Three protons and three neutrons in the 0f7/2 shell with an attraction in J = 7 pairs alone: bounds on the lowest I = 3, T = 0 level

Three protons and three neutrons occupy one j = 7/2 orbit, a finite basis of 16 states. In MeV,
H = −n₇,
where n_J counts the pairs of angular momentum J = 0, …, 7 (isospin 1 for even J, 0 for odd). The lowest level thus has as many J = 7 pairs as its quantum numbers permit. Bound E, the lowest of the twelve levels with total spin I = 3 and isospin T = 0.

Bounds are rounded outwards (lower ones down, upper ones up). Gaps and percentages come from the printed numbers.

⟨H⟩ depends only on the mean n_J ≥ 0, so minimizing it under any conditions that every state obeys bounds E from below. There are 6·5/2 = 15 pairs, so E ≥ 15·(−1) = −15. Written as a sum over pairs, T² fixes Y = n₀ + n₂ + n₄ + n₆ at T(T + 1)/2 + 3·6·4/8 = 9. Likewise I² fixes X = 2 n₁ + 6 n₂ + 12 n₃ + 20 n₄ + 30 n₅ + 42 n₆ + 56 n₇ at I(I + 1) + 6·4·j(j + 1) = 12 + 378 = 390. These sum rules give −6.000, at n₂ = 9 and n₇ = 6.

The square of the rank-k multipole operator (k = 2, …, 7) can't be negative. Recoupled into pairs, it is G_k = 6 + 2 Σ R_k(J) n_J ≥ 0, with R_k(J) = −8(−1)^J{7/2 7/2 J; 7/2 7/2 k} (a 6j symbol). The isovector one (k ≥ 1) is G′_k = 18 + 2 (Σ_(J even) − 3 Σ_(J odd)) R_k(J) n_J ≥ 0. The SO(5) quasi-spin Casimir gives n₀ = [(6 − v)(16 − v)/4 + t(t + 1)]/8 at seniority v and reduced isospin t. State counting allows (v, t) = (2, 0), (4, 1) and (6, 0), with n₀ = 7/4, 1 and 0, so n₀ ≤ 7/4.

Of these 14 inequalities the minimum violates two. Each step imposes the violated one that raises the bound most. Bounds come from the unrounded minima.
1. G′₁ = 18 − (126 n₀ − 354 n₁ + 102 n₂ − 234 n₃ + 46 n₄ − 18 n₅ − 42 n₆ + 294 n₇)/63 is −172/7 there. Imposing G′₁ ≥ 0 gives E ≥ −4.209, at n₀ = 303/56, n₁ = 43/24, n₆ = 201/56 and n₇ = 101/24. In its place, G₇ (which was −2.4) would give −5.480.
2. G₃ = 6 − (462 n₀ + 286 n₁ + 22 n₂ − 186 n₃ − 202 n₄ + 6 n₅ + 238 n₆ − 98 n₇)/231 is −8.95 there. Imposing G₃ ≥ 0 gains nothing, but moves the minimum to n₀ ≈ 1.066, n₁ = 43/24, n₂ ≈ 5.069, n₆ ≈ 2.865 and n₇ = 101/24.
Now all 14 hold. The linear program's multipliers give a certificate, in which no term after the first is negative in this sector. Using Σ n_J = 15,
H = −101/24 + (5/27) n₃ + (14/27) n₅ + (7/96) G′₁ + (59/108) (Y − 9) − (1/216) (X − 390) ≥ −101/24.
Leaving out one group at a time, the linear program falls to −5.460 without the G′_k, and can spare seniority, the even-rank G_k or the odd-rank G_k.

Trial states in this sector bound E from above. One of greatest G₂, with n_J ≈ 0.84, 1.31, 3.39, 0.89, 1.69, 0.74, 3.08, 3.05, gives E ≤ −3.052. The best I = 3, T = 0 vector in 214 determinants (70 ms), with n_J ≈ 0.47, 0.65, 3.04, 1.31, 3.64, 0.85, 1.85, 3.20, gives E ≤ −3.195. The best vector's excess of 1.014 MeV over −4.209 comes from the certificate's terms (multiplier times value in the unrounded state), led by (14/27)·0.848 for n₅ (43%), (7/96)·4.54 for G′₁ (33%) and (5/27)·1.31 for n₃ (24%).

For O of the form a†a†a† (T1) or a†a†a (T2), the three-body terms of O†O + OO† ≥ 0 cancel, which leaves 37 matrix conditions on the n_J, of size ≤ 8. Step 2 violates 20, above all T2 at rank 1/2 and isospin 1/2. That one implies −93 n₀ − 91 n₁ + 6 n₂ + 149 n₃ + 125 n₄ − 10 n₅ − 66 n₆ + 51 n₇ ≥ 0, where step 2 has −206, and this cut alone gains nothing. With all 37, a minimum (uncertified) has n_J ≈ 1.02, 1.02, 4.27, 1.09, 0.72, 0.32, 2.99, 3.56.
conditions | E ≥ | gap | time
sum rules | −6.000 | 404% | <1 ms
linear program | −4.209 | 146% | 2 ms
+ T1 | −4.132 | 135% | 30 ms
+ T2 | −3.565 | 53% | 60 ms
Gaps to the upper bound are shares of the 0.695 MeV of binding below −2.500, the mean energy of all T = 0 states. So −3.565 ≤ E ≤ −3.195 MeV, with the lower bound from the T2 row, whose own certificate isn't printed.

Nearby spins have these numbers of levels, two lower bounds and upper bound.
I | levels | linear program | + T1, T2 | E ≤
1 | 7 | −4.163 | −3.528 | −3.058
2 | 4 | −4.181 | −3.543 | −2.589
3 | 12 | −4.209 | −3.565 | −3.195
4 | 8 | −4.246 | −3.595 | −3.232
5 | 12 | −4.292 | −3.629 | −3.539
6 | 9 | −4.348 | −3.666 | −3.545
7 | 11 | −4.413 | −3.709 | −3.558
8 | 6 | −4.487 | −3.758 | −3.555
A further trial vector, of unrestricted spin, puts the lowest T = 0 level at or below −4.248. Run on all 14 possible spins, listed or not, the linear program leaves 5 ≤ I ≤ 15 for it, the least bound among the rest being −4.246 at I = 4. Adding T1 and T2 proves that I = 15, the least bound among the rest being −4.089 at I = 13.